Effective mass along ∇y from the ground state's density, in a base-centred monoclinic lattice with space group Cm

In the infinite continuum, H = −∇² + (∇²√ρ)/√ρ has ground state √ρ, where

ρ = 1 − 0.2 C₁ − 0.2 C₂ − 0.3 C₃
C₁ = cos x cos y
C₂ = sin z
C₃ = cos(x − z) cos y

The coordinates are the phases of the reciprocal basis vectors, in which ∇² = ∂x² + 0.5∂x∂z + 0.75∂y² + 2∂z². For small k along ∇y the lowest band is φ|k|². Bound φ = m/m*, which is also a mean-field condensate's superfluid fraction at this density.

Bounds are rounded outwards (lower ones down, upper ones up). Percentages come from the printed numbers.

For periodic u, the state √ρ exp(iκ(y + u)) has energy κ²J, where J = ⟨ρ|∇(y + u)|²⟩ is a mean over the cell. The best u is exact to order κ², so φ = min J/0.75. Subdividing the cell proves 0.39 ≤ ρ ≤ 1.61, so φ ≥ 0.39. By Cauchy–Schwarz, any conserved current also gives a lower bound. A uniform one gives φ ≥ 1/⟨1/ρ⟩ ≥ 0.94, and straight streamlines (Leggett) the mean of each line's harmonic mean, φ ≥ 0.96. At fixed y, ρ averages to 1, so no u(y) improves on φ ≤ 1.

Any u has a residual r = ∇·ρ∇(y + u), and correcting it would lower J by exactly ⟨r (−∇·ρ∇)⁻¹ r⟩. Replacing ρ there by its extremes puts the minimum between J − R/0.39 and J − R/1.61, where R = ⟨r (−∇²)⁻¹ r⟩. These eleven waves are needed, with −∇²f = tf:

wave | t | mean square
f₁ = cos x sin y | 1.75 | 1/4
f₂ = cos(x − z) sin y | 3.25 | 1/4
f₃ = sin x sin y | 1.75 | 1/4
f₄ = sin 2y | 3 | 1/2
f₅ = sin(x − z) sin y | 3.25 | 1/4
f₆ = sin(x + z) sin y | 4.25 | 1/4
f₇ = sin 2y cos z | 5 | 1/4
f₈ = cos 2x sin 2y | 7 | 1/4
f₉ = cos(2x − z) sin 2y | 8 | 1/4
f₁₀ = sin(x − 2z) sin y | 8.75 | 1/4
f₁₁ = cos(2x − 2z) sin 2y | 13 | 1/4

∇y·∇C₁ = −0.75 f₁, ∇y·∇C₂ = 0 and ∇y·∇C₃ = −0.75 f₂. So u = 0 has r = 0.15 f₁ + 0.225 f₂ and R = 0.15²×(1/4)/1.75 + 0.225²×(1/4)/3.25 ≈ 0.007109, giving 0.9756 ≤ φ ≤ 0.9942. Next vary u in f₁ and f₂.

−∇·(C₁∇f₁) = (3/8) f₄ + (7/8) f₈
−∇·(C₂∇f₁) = −(3/4) f₅ + f₆
−∇·(C₃∇f₁) = (7/16) f₇ + (13/16) f₉
−∇·(C₁∇f₂) = (13/16) f₇ + (19/16) f₉
−∇·(C₂∇f₂) = (3/4) f₃ − (5/2) f₁₀
−∇·(C₃∇f₂) = (3/8) f₄ + (13/8) f₁₁

With coefficients c₁ and c₂, J = 0.75 − 0.075 c₁ − 0.1125 c₂ + 0.4375 c₁² + 0.8125 c₂². Near its minimum, u = 0.086 f₁ + 0.069 f₂ has J ≈ 0.742892 and
r = −0.0005 f₁ + 0.00075 f₂ + 0.01035 f₃ + 0.0142125 f₄ − 0.0129 f₅ + 0.0172 f₆ + 0.0225 f₇ + 0.01505 f₈ + 0.03735 f₉ − 0.0345 f₁₀ + 0.0336375 f₁₁.
Then R ≈ 0.000212 (its largest parts being 21% from f₉, 16% from f₁₀ and 16% from f₄), so 0.98979 ≤ φ ≤ 0.99035. The best u has the symmetry of ∇y·∇ρ, and all such waves up to a cutoff give:

symmetrized waves in u | J/0.75 ≤ | φ ≥ | φ ≤ | width/(1 − φ) | time
5 with t ≤ 3.25 | 0.99044 | 0.98991 | 0.99032 | 4.2% | 5 ms
11 with t ≤ 7 | 0.99037 | 0.99000 | 0.99028 | 2.9% | 1 ms
27 with t ≤ 10.25 | 0.990252 | 0.990154 | 0.990229 | 0.77% | 1 ms
62 with t ≤ 19 | 0.9902128 | 0.9902055 | 0.9902111 | 0.057% | 1 ms
139 with t ≤ 31.25 | 0.99020964 | 0.99020931 | 0.99020957 | 0.0027% | 7 ms

So 1.00988723 ≤ m*/m ≤ 1.00988750. Second order in ρ − 1 gives 1 − 0.007109/0.75, which is provably too high, by about 3.2% of 1 − φ. Along ∇x, φ lies in [0.98941, 0.98942], so that direction is heavier. Along ∇z, φ lies in [0.96797, 0.96798], so that direction is heavier.

Changing the modulation gives:

ρ | second order | certified φ
1 − 0.1 C₁ − 0.1 C₂ − 0.15 C₃ | 0.99763 | [0.99761, 0.99762]
1 − 0.2 C₂ − 0.3 C₃ | 0.99481 | [0.99469, 0.99470]
1 − 0.2 C₁ − 0.3 C₃ | 0.99052 | [0.99033, 0.99034]
1 − 0.2 C₁ − 0.2 C₂ | 0.99571 | [0.99565, 0.99566]